Ising model on the maple-leaf lattice, with J₁, J₁′, J₁″, J₂, J₂′ and J₃′

The infinite maple-leaf lattice consists of the integer points (x, y) with x + 3y not divisible by 7, with metric R² = x² + xy + y². Each site has a spin σ = ±1, and H = Σ J σᵢσⱼ, counting each pair once, with couplings labelled by symmetry class.

class | R² | example | pairs per site
1 | 1 | (1,0) to (2,0) | 1
1′ | 1 | (1,0) to (0,1) | 1
1″ | 1 | (0,1) to (1,1) | 1/2
2 | 3 | (−1,0) to (0,1) | 1
2′ | 3 | (2,0) to (0,1) | 1
3′ | 4 | (0,1) to (2,1) | 1

Bound the ground-state energy per site, E₀, for (J₁, J₁′, J₁″, J₂, J₂′, J₃′) = (6, 2, −4, −2, 3, 4), (−5, −3, 3, 2, 4, 1), (10, −10, 2, 2, −4, −3), (12, −7, −12, 4, −1, 1) and (4, 3, 4, 1, 1, 2).

With spatial averages C = ⟨σᵢσⱼ⟩, the energy per site is E = J₁C₁ + J₁′C₁′ + (1/2)J₁″C₁″ + J₂C₂ + J₂′C₂′ + J₃′C₃′. An inequality that holds in every state of a small cluster can be averaged over all the cluster's symmetry images. That makes it a linear constraint on these moments in any configuration, periodic or not. Below, a, b, c, … are the values on a cluster's sites, in order, and brackets give the classes of their pairs. Each step adds a constraint that the last optimum violates, and minimizes E again. The steps were picked from a wider search, with the final certificate known.

For (6, 2, −4, −2, 3, 4), E = 6C₁ + 2C₁′ − 2C₁″ − 2C₂ + 3C₂′ + 4C₃′. Term by term, E ≥ −19 at the moments (C₁, C₁′, C₁″, C₂, C₂′, C₃′) = (−1, −1, 1, 1, −1, −1).
On the right triangle a (1,0), b (0,1), c (2,1) [ab in class 1′; ac in 2′; bc in 3′], ⟨(a+b+c)²⟩ = 3 + 2C₁′ + 2C₂′ + 2C₃′ ≥ 1, as the sum is odd, so L₁ = 1 + C₁′ + C₂′ + C₃′ ≥ 0. It was −2 at the last optimum; now linear programming gives E ≥ −15 at (−1, 1, 1, 1, −1, −1).
On the equilateral triangle a (1,0), b (2,0), c (1,1) [all pairs in class 1], (a+b+c)² ≥ 1 gives L₂ = 1 + 3C₁ ≥ 0. It was −2; now E ≥ −11 at (−1/3, 1, 1, 1, −1, −1).
On (0,1), (2,1), (0,2) [ac in 1; bc in 2; ab in 3′], (a+b−c)² ≥ 1 gives L₃ = 1 − C₁ − C₂ + C₃′ ≥ 0. It was −2/3; now E ≥ −29/3 at (−1/3, 1/3, 1, 1, −1, −1/3).
On (2,0), (0,1), (1,1) [ac in 1; bc in 1″; ab in 2′], (a+b−c)² ≥ 1 gives L₄ = 1 − C₁ − C₁″ + C₂′ ≥ 0. It was −2/3; now E ≥ −9 at (−1/3, −1/3, 1, 1, −1/3, −1/3).
The certificate is E + 9 = 2L₁ + 3L₂ + 2L₃ + L₄ + (1 − C₁″), in which no term is negative. From above, a search of periodic cells suggests σ = −1 only where x − 4y ≡ 1, 3, 4, 6, 12, 16 mod 21 (18-site cell). Per cell 12 of 18, 12 of 18, 0 of 9, 0 of 18, 12 of 18 and 12 of 18 pairs are antiparallel, which matches the optimum, so E₀ = −9.
Relative to the ordering energy (a uniformly random configuration’s energy minus this one’s), 9, the gap went 111%, 67%, 22%, 7.4%, 0, and dropping one constraint reopens it to 37% (L₁), 67% (L₂), 15% (L₃) or 7.4% (L₄). For general couplings the multipliers are J₁′ on L₁, (J₁ − 2J₁′ + J₂′ + J₃′)/3 on L₂, J₃′ − J₁′ on L₃, J₂′ − J₁′ on L₄, (2J₁′ − J₁″ − 2J₂′)/2 on (1 − C₁″) and J₁′ − J₂ − J₃′ on (1 − C₂). Varying J₁″ alone, the proof holds for J₁″ ≤ −2. Above −2 the structure is beaten by σ = −1 only where x − 4y ≡ 1, 2, 3, 4, 6, 8, 11, 12, 16 mod 21 (18-site cell), with moments (−1/3, 1/3, 1/3, 1, −1, −1/3).

For (−5, −3, 3, 2, 4, 1), E = −5C₁ − 3C₁′ + (3/2)C₁″ + 2C₂ + 4C₂′ + C₃′. With L₁ to L₄, E ≥ −33/2 at (1, 1, −1, −1, −1, −1).
On (1,0), (2,0), (0,1) [ab in 1; ac in 1′; bc in 2′], (b+c−a)² ≥ 1 gives L₅ = 1 − C₁ − C₁′ + C₂′ ≥ 0. It was −2; now E ≥ −19/2 at (1, 0, −1, −1, 0, −1).
On (2,0), (0,1), (2,1) [ac in 1″; ab in 2′; bc in 3′], (a+b+c)² ≥ 1 gives L₆ = 1 + C₁″ + C₂′ + C₃′ ≥ 0. It was −1; now E ≥ −17/2 at (1, 1, −1, −1, 1, −1).
On (1,0), (0,1), (1,1) [ac in 1; ab in 1′; bc in 1″], (b+c−a)² ≥ 1 gives L₇ = 1 − C₁ − C₁′ + C₁″ ≥ 0. It was −2, but (1, −1, −1, −1, −1, 1) still reaches −17/2.
On the sites of L₃, (b+c−a)² ≥ 1 gives L₈ = 1 − C₁ + C₂ − C₃′ ≥ 0. It was −2; now E ≥ −8 at (1, 0, 0, −1, 0, −1).
On (2,−1), (0,1), (2,1) [all pairs in class 3′], (a+b+c)² ≥ 1 gives L₉ = 1 + 3C₃′ ≥ 0. It was −2; now E ≥ −41/6 at (1, −1/3, −1/3, −1/3, −1/3, −1/3).
The certificate is E + 41/6 = (11/4)L₅ + (5/4)L₆ + (1/4)L₇ + 2L₈ + (7/12)L₉. Take σ = −1 only where 2x − y ≡ 1, 2, 4, 10, 12, 13 mod 14 (12-site cell). Per cell 0 of 12, 8 of 12, 4 of 6, 8 of 12, 8 of 12 and 8 of 12 pairs are antiparallel, which matches the optimum, so E₀ = −41/6.
Relative to the ordering energy, 41/6, the gap went 141%, 39%, 24%, 24%, 17%, 0, and dropping one constraint reopens it to 32% (L₅), 12% (L₆), 4.9% (L₇), 24% (L₈) or 17% (L₉). The simpler choice of σ = −1 only where 2x − y ≡ 1, 2, 4 mod 7 (6-site cell) has moments (1, −1, −1, 1, −1, 1), so the certificate's nonzero term is L₉ = 4, and it lies (7/12)·4 = 7/3 above the lower bound.

For (10, −10, 2, 2, −4, −3), E = 10C₁ − 10C₁′ + C₁″ + 2C₂ − 4C₂′ − 3C₃′. With L₁ to L₉, E ≥ −64/3 at (−1/3, 1, −1/3, −1/3, 1, 1).
On the sites of L₅, (a+b−c)² ≥ 1 gives L₁₀ = 1 + C₁ − C₁′ − C₂′ ≥ 0. It was −4/3; now E ≥ −16 at (−1/3, 1, −1/3, −1/3, −1/3, 1).
On (1,0), (−1,1), (0,1) [ac, bc in 1′; ab in 2], (a+b−c)² ≥ 1 gives L₁₁ = 1 − 2C₁′ + C₂ ≥ 0. It was −4/3; now E ≥ −40/3 at (−1/3, 1, −1/3, 1, −1/3, 1).
On (0,1), (1,1), (2,1) [bc in 1′; ab in 1″; ac in 3′], (a+b−c)² ≥ 1 gives L₁₂ = 1 − C₁′ + C₁″ − C₃′ ≥ 0. It was −4/3; now E ≥ −12 at (−1/3, 1, 1, 1, −1/3, 1).
On the sites of L₇, (a−b+c)² ≥ 1 gives L₁₃ = 1 + C₁ − C₁′ − C₁″ ≥ 0. It was −4/3; now E ≥ −34/3 at (−1/3, 1/3, 1/3, −1/3, 1/3, 1).
The certificate is E + 34/3 = (11/6)L₂ + 4L₁₀ + 2L₁₁ + (3/2)L₁₂ + (1/2)L₁₃ + (3/2)(1 − C₃′). Take σ = −1 only where 2x − y ≡ 1, 6, 9, 10, 11, 12 mod 14 (12-site cell). Per cell 8 of 12, 4 of 12, 2 of 6, 8 of 12, 4 of 12 and 0 of 12 pairs are antiparallel, which matches the optimum, so E₀ = −34/3.
Relative to the ordering energy, 34/3, the gap went 88%, 41%, 18%, 5.9%, 0, and dropping one constraint reopens it to 32% (L₂), 29% (L₁₀), 18% (L₁₁), 18% (L₁₂) or 5.9% (L₁₃). As C₂′ = 1/3 + (1/6)L₂ − L₁₀ + (1/2)L₁₂ + (1/2)L₁₃ − (1/2)(1 − C₃′), any configuration within ε of E₀ has 1/3 − (1/3)ε ≤ C₂′ ≤ 1/3 + ε.

For (12, −7, −12, 4, −1, 1), E = 12C₁ − 7C₁′ − 6C₁″ + 4C₂ − C₂′ + C₃′. With L₁ to L₁₃, E ≥ −13 at (−1/3, 0, 2/3, −1, 2/3, −1/3).
On (1,−1), (−1,0), (0,1) [all pairs in class 2], (a+b+c)² ≥ 1 gives L₁₄ = 1 + 3C₂ ≥ 0. It was −2; now E ≥ −31/3 at (−1/3, 1/3, 1/3, −1/3, 1/3, −1/3).
On a (1,0), b (2,0), c (0,1), d (1,1), e (2,1) [ab, ad, bd in 1; ac, de in 1′; be, cd in 1″; ae, bc in 2′; ce in 3′], ⟨(a+b−c+d−e)²⟩ = 5 + 6C₁ − 4C₁′ − 4C₁″ − 4C₂′ + 2C₃′ ≥ 1, so L₁₅ = 2 + 3C₁ − 2C₁′ − 2C₁″ − 2C₂′ + C₃′ ≥ 0. It was −4/3; now E ≥ −29/3 at (−1/3, 1/3, 1/3, −1/3, −1/3, −1/3).
The certificate is E + 29/3 = (11/6)L₂ + (1/6)L₉ + (1/2)L₁₁ + 5L₁₃ + (7/6)L₁₄ + (1/2)L₁₅. Take σ = −1 only where 2x − y ≡ 1, 2, 3, 9, 10, 11, 12, 18, 19, 20, 22, 27 mod 28 (24-site cell). Per cell 16 of 24, 8 of 24, 4 of 12, 16 of 24, 16 of 24 and 16 of 24 pairs are antiparallel, which matches the optimum, so E₀ = −29/3.
Relative to the ordering energy, 29/3, the gap went 34%, 6.9%, 0, and dropping one constraint reopens it to 37% (L₂), 2.3% (L₉), 6.9% (L₁₁), 28% (L₁₃), 24% (L₁₄) or 6.9% (L₁₅). For general couplings the multipliers are (2J₁ + J₁″ + J₂′)/6 on L₂, (J₂′ + 2J₃′)/6 on L₉, (J₁″ − 2J₁′)/4 on L₁₁, (2J₂′ − J₁″)/2 on L₁₃, (2J₁′ − J₁″ + 4J₂)/12 on L₁₄ and −J₂′/2 on L₁₅. Varying J₂ alone, the proof holds for J₂ ≥ 1/2. Below 1/2 the structure is beaten by σ = −1 only where 2x − y ≡ 1, 2, 3, 11, 12, 13 mod 14 (12-site cell), with moments (−1/3, 1, −1/3, 1, −1/3, −1/3).

For (4, 3, 4, 1, 1, 2), E = 4C₁ + 3C₁′ + 2C₁″ + C₂ + C₂′ + 2C₃′. With L₁ to L₁₅, E ≥ −7 at (−1/3, −1, −1, −1/3, 1/3, −1/3).
On the sites of L₁₂, (a+b+c)² ≥ 1 gives L₁₆ = 1 + C₁′ + C₁″ + C₃′ ≥ 0. It was −4/3; now E ≥ −17/3 at (−1/3, −1, −1, −1/3, −1, 1).
On the sites of L₁₁, (a+b+c)² ≥ 1 gives L₁₇ = 1 + 2C₁′ + C₂ ≥ 0. It was −4/3; now E ≥ −13/3 at (−1/3, −1, −1, 1, −1, 1).
On the sites of L₇, (a+b+c)² ≥ 1 gives L₁₈ = 1 + C₁ + C₁′ + C₁″ ≥ 0. It was −4/3, but (−1/3, −1/3, −1/3, −1/3, −1/3, −1/3) still reaches −13/3.
On the sites of L₁₅, ⟨(a+b+c+d+e)²⟩ = 5 + 6C₁ + 4C₁′ + 4C₁″ + 4C₂′ + 2C₃′ ≥ 1, so L₁₉ = 2 + 3C₁ + 2C₁′ + 2C₁″ + 2C₂′ + C₃′ ≥ 0. It was −4/3; now E ≥ −11/3 at (−1/3, −1/3, −1/3, −1/3, 1/3, −1/3).
The certificate is E + 11/3 = (5/6)L₂ + (1/6)L₉ + (1/6)L₁₄ + L₁₆ + (1/2)L₁₇ + (1/2)L₁₉. Take σ = −1 only where 2x − y ≡ 1, 2, 5, 6, 9, 11, 13, 17, 18, 22, 24, 26 mod 28 (24-site cell). Per cell 16 of 24, 16 of 24, 8 of 12, 16 of 24, 8 of 24 and 16 of 24 pairs are antiparallel, which matches the optimum, so E₀ = −11/3.
Relative to the ordering energy, 11/3, the gap went 91%, 55%, 18%, 18%, 0, and dropping one constraint reopens it to 9.1% (L₂), 6.1% (L₉), 9.1% (L₁₄), 18% (L₁₇) or 18% (L₁₉). Dropping just L₁₆ costs nothing. The simpler choice of σ = −1 only where 2x − y ≡ 1, 2, 5, 6, 10, 11 mod 14 (12-site cell) has moments (−1/3, −1, 1/3, 1, 1/3, −1/3), so the certificate's nonzero term is L₁₄ = 4, and it lies (1/6)·4 = 2/3 above the lower bound.

The searches whose results were kept took 0.02 s, with candidate clusters and inequalities already listed.